A trapped electron with 48 nuclei, in a field

An electron spin 1/2 has H = 300 Sᶻ + Σ A S·I (model values, MHz) with 24 × ³⁵Cl (I = 3/2, A = 8) and 24 × ¹⁹F (I = 1/2, A = 4). Bound the lowest energy E at M = Sᶻ + Σ Iᶻ = −59/2, −1/2 and 29/2.

Bounds are rounded outwards (lower ones down, upper ones up), and the pieces' minima and the coefficients in Hψ/ψ are rounded down. Gains and percentages come from the printed bounds.

A star of bonds has no sign problem, so by Perron–Frobenius each group's total spin K is maximal in the lowest state, K = (36, 12). Give each a piece A S·K + βSᶻ − μm, with m = Sᶻ + Kᶻ. These sum to H − μM if Σβ = 300 + μ, and then E ≥ μM + the sum of their minima. Their lower Breit–Rabi levels are −A/4 − μm − ½√(A²(K+½)² + 2Aβm + β²), or AK/2 ± β/2 − μm in the stretched states m = ±(K+½). With μ = 0, β = (205, 95) gives E ≥ −248.845 − 72.178 = −321.023 at every M.

Barta's bound is E ≥ min Hψ/ψ for any ψ > 0, with the off-diagonal elements made negative. View a group as 2K qubits with n up, and take ψ = Π zⁿ. To the diagonal energy, flip-flops add −Σ|A|z(2K − n)/2 with the electron up, and −Σ|A|n/(2z) with it down.

M = −59/2. The basis state Sᶻ = −1/2, Kᶻ = (−17, −12) gives E ≤ −(300 − 8×17 − 4×12)/2 = −58. With μ = −4 the minima are:
  A = 8, β = 245, at m = −43/2: −2 − 86 − ½√(292² − 84280 + 245²) ≥ −211.500
  A = 4, β = 51, at m = −21/2: −1 − 42 − ½√(50² − 4284 + 51²) ≥ −57.292
So E ≥ −211.500 − 57.292 + 118 = −150.792. With z = (0.66, 0.25), Hψ/ψ is at least:
  electron up, Σn = 18: −220.08 + 6.64n₁ + 2.5n₂, least at (0, 18): −175.08
  electron down, Σn = 19: 18 − 10.061n₁ − 10n₂, least at (19, 0): −173.159
So E ≥ −175.08 by Barta. Diagonalizing 39 states certifies [−148.161, −148.160], with ⟨Kᶻ⟩ ≈ (−19.04, −10.28).

M = −1/2. The basis state Sᶻ = −1/2, Kᶻ = (12, −12) gives E ≤ −(300 + 8×12 − 4×12)/2 = −174. With μ = −2.3 the minima are:
  A = 8, β = 230, at m = 11/2: −2 + 12.65 − ½√(292² + 20240 + 230²) ≥ −188.350
  A = 4, β = 67.7, at m = −13/2: −1 − 14.95 − ½√(50² − 3520.4 + 67.7²) ≥ −45.795
So E ≥ −188.350 − 45.795 + 1.15 = −232.995. With z = (2, 1), Hψ/ψ is at least:
  electron up, Σn = 47: −642 + 12n₁ + 4n₂, least at (23, 24): −270
  electron down, Σn = 48: 18 − 6n₁ − 4n₂, least at (48, 0): −270
So E ≥ −270 by Barta. Diagonalizing 50 states certifies [−231.797, −231.796], with ⟨Kᶻ⟩ ≈ (6.44, −6.59).

M = 29/2. The basis state Sᶻ = −1/2, Kᶻ = (27, −12) gives E ≤ −(300 + 8×27 − 4×12)/2 = −234. With μ = −2 the minima are:
  A = 8, β = 219, at m = 33/2: −2 + 33 − ½√(292² + 57816 + 219²) ≥ −187.542
  A = 4, β = 79, at m = −7/2: −1 − 7 − ½√(50² − 2212 + 79²) ≥ −48.402
So E ≥ −187.542 − 48.402 − 29 = −264.944. With z = (3.58, 1), Hψ/ψ is at least:
  electron up, Σn = 62: −1097.04 + 18.32n₁ + 4n₂, least at (38, 24): −304.88
  electron down, Σn = 63: 18 − 5.118n₁ − 4n₂, least at (63, 0): −304.434
So E ≥ −304.88 by Barta. Diagonalizing 50 states certifies [−263.919, −263.918], with ⟨Kᶻ⟩ ≈ (18.41, −3.50).

Each bound's distance from the upper end of E's enclosure, relative to that end's gain below the basis state. The last two bounds optimize a log ψ that is quadratic in the n's:
M | gain | pieces | Barta | quadratic, lower | quadratic, upper
−59/2 | 90.16 | 2.9% | 30% | −148.165 (<0.01%) | −148.160 (<0.01%)
−1/2 | 57.796 | 2.1% | 66% | −231.884 (0.15%) | −231.796 (<0.01%)
29/2 | 29.918 | 3.4% | 137% | −264.24 (1.1%) | −263.917 (<0.01%)